Free energy of the Ising antiferromagnet in a field on a three-dimensional net with coordination 4, 5 and 7

The infinite net has sites A, B and C in each cell (x,y,z). The bonds are A–B, A–B(−1,0,0), A–B(0,−1,0), A–C(0,0,−1), B–B(0,0,1), B–C, B–C(0,1,0), C–C(0,0,1) and their translates, where a bare letter means cell 0. Each site has a spin + or −, and δᵢⱼ is 1 for equal spins and 0 otherwise, while uᵢ is 1 for + and 0 for −. The Boltzmann weight has a factor (2/3)^δᵢⱼ for each bond and 3^uᵢ for each site. Up to a shift of the energy's zero, that is H = −ΣJσᵢσⱼ − hΣσᵢ with βJ = −0.203 and βh = 0.549. Z sums these weights on a box of N sites with free boundaries. Bound p = lim (ln Z)/N, which is −βf per site.

Bounds are rounded outwards (lower ones down, upper ones up). Gaps and percentages come from the printed numbers.

Label sublattices by z mod 2, and give the states +, − independent probabilities (4/5, 1/5) on A₀; (5/9, 4/9) on A₁; (3/8, 5/8) on B₀; (7/9, 2/9) on B₁ and C₀; (1/2, 1/2) on C₁. By Gibbs–Bogoliubov, p is at least any state's entropy plus its mean log weight, here 0.60025 + 1.27011 ln(2/3) + 0.63102 ln 3, so p ≥ 0.7785.

Order the sites by z, then y, then x, then letter, and write the weight as a product of one factor W per site, which depends on that site and on a few earlier ones, its shield. Summing over the last site turns its W into a number R(shield), and so on backwards, so each site multiplies Z by between min R and max R. Moving a positive factor from some sites in one W to their translates in another leaves p unchanged, and can make R more even. Each site is numbered 0, and its shield 1, 2, … is the first k of its list, but always includes those before the semicolon, with which it interacts.
A: B(−1,0,0), B(0,−1,0), C(0,0,−1); B(0,0,−1), C(0,1,−1), B(1,−1,0), C(1,0,−1), B(0,1,−1), B(−1,1,−1), B(1,0,−1), C(0,2,−1)
B: A, B(0,0,−1); C(0,1,−1), B(0,−1,0), B(1,−1,0), C(0,0,−1), C(1,0,−1), B(0,1,−1), B(−1,1,−1), B(1,0,−1), B(−1,0,0)
C: B, B(0,−1,0), C(0,0,−1); B(−1,0,0), C(0,−1,0), C(−1,0,0), C(1,−1,0), B(1,−1,0), C(0,1,−1), B(0,−2,0), B(−1,−1,0)

With nothing moved, only the sites that interact with site 0 matter.
A: W = (2/3)^(δ₀₁ + δ₀₂ + δ₀₃) · 3^u₀, so R(+++) = 8/9 + 1 = 17/9, R(++−) = R(+−+) = R(−++) = 4/3 + 2/3 = 2, R(+−−) = R(−+−) = R(−−+) = 2 + 4/9 = 22/9, R(−−−) = 3 + 8/27 = 89/27.
B: W = (2/3)^(δ₀₁ + δ₀₂) · 3^u₀, so R(++) = 4/3 + 1 = 7/3, R(+−) = R(−+) = 2 + 2/3 = 8/3, R(−−) = 3 + 4/9 = 31/9.
C: W = (2/3)^(δ₀₁ + δ₀₂ + δ₀₃) · 3^u₀, so R(+++) = 8/9 + 1 = 17/9, R(++−) = R(+−+) = R(−++) = 4/3 + 2/3 = 2, R(+−−) = R(−+−) = R(−−+) = 2 + 4/9 = 22/9, R(−−−) = 3 + 8/27 = 89/27.
Hence 17/9 × 7/3 × 17/9 ≤ e^(3p) ≤ 89/27 × 31/9 × 89/27, and 0.706 ≤ p ≤ 1.208.

At k = 2, move factors from 1 of A to 0 of B; 2 of A to 0 of B; 3 of A to 0 of C; 1 of C to 0 of B; 2 of C to 0 of B and 3 of C to 0 of C.
A: W = (2/3)^(δ₀₁ + δ₀₂ + δ₀₃) · 3^u₀ · (6/5)^(u₁ + u₂ + u₃), so R(+++) = 192/125 + 216/125 = 408/125, R(++−) = R(+−+) = R(−++) = 48/25 + 24/25 = 72/25, R(+−−) = R(−+−) = R(−−+) = 12/5 + 8/15 = 44/15, R(−−−) = 3 + 8/27 = 89/27.
B: W = (2/3)^(δ₀₁ + δ₀₂) · 3^u₀ · (5/6)^(2u₀) · (6/7)^(2u₀), so R(++) = 100/147 + 1 = 247/147, R(+−) = R(−+) = 50/49 + 2/3 = 248/147, R(−−) = 75/49 + 4/9 = 871/441.
C: W = (2/3)^(δ₀₁ + δ₀₂ + δ₀₃) · 3^u₀ · (5/6)^u₀ · (7/6)^(u₁ + u₂) · (7/8)^(u₀ − u₃), so R(+++) = 1.008 + 1.556 = 2.564, R(++−) = 1.3233 + 0.9074 ≈ 2.231, R(+−+) = R(−++) = 1.296 + 0.889 = 2.185, R(+−−) = R(−+−) = 1.701 + 0.519 = 2.220, R(−−+) = 1.667 + 0.508 = 2.175, R(−−−) = 2.188 + 0.296 = 2.484.
Hence, rounding outwards, 72/25 × 247/147 × 2.174 ≤ e^(3p) ≤ 89/27 × 871/441 × 2.564, and 0.784 ≤ p ≤ 0.939.

Next, arbitrary moved factors are optimized for each side separately, the lower one by a local search. The upper bound is then the Markov entropy decomposition, which replaces the entropy per site by that of a site given its shield. Gaps are relative to Δ = p − 0.7018, the gain over uniformly random states, which is 0.126 at the midpoint of the best bounds.
k | shield states | p ≥ | p ≤ | gap/Δ | time
2 | 20 | 0.790 | 0.897 | 85% | 0.08 s
3 | 24 | 0.790 | 0.865 | 60% | 0.07 s
4 | 48 | 0.799 | 0.857 | 46% | 0.1 s
5 | 96 | 0.805 | 0.854 | 39% | 0.1 s
7 | 384 | 0.820 | 0.838 | 14% | 0.2 s
9 | 1,536 | 0.822 | 0.834 | 9.5% | 2 s
11 | 6,144 | 0.8243 | 0.8316 | 5.8% | 28 s

The Bethe approximation, 0.8240, lies 0.24% of Δ below the best lower bound. At k = 7, the upper bound is 1.208 with nothing moved, 0.897 with one-site factors, 0.841 with pairs and 0.838 with triples, as with all factors.

The local distribution that attains the k = 11 upper bound has, uncertified, ⟨δᵢⱼ⟩ = 0.404 and ⟨uᵢ⟩ = 0.617, against 0.476 and 0.631 in the product state. With the weight 3^(uᵢ) changed to w^(uᵢ), the bounds on p are these.
w | product state ≥ | k = 7 ≥ | k = 7 ≤
3/2 | 0.373 | 0.414 | 0.437
2 | 0.534 | 0.576 | 0.597
5/2 | 0.666 | 0.708 | 0.727
3 | 0.778 | 0.820 | 0.838
4 | 0.964 | 1.004 | 1.019
5 | 1.116 | 1.153 | 1.166
8 | 1.454 | 1.4841 | 1.4923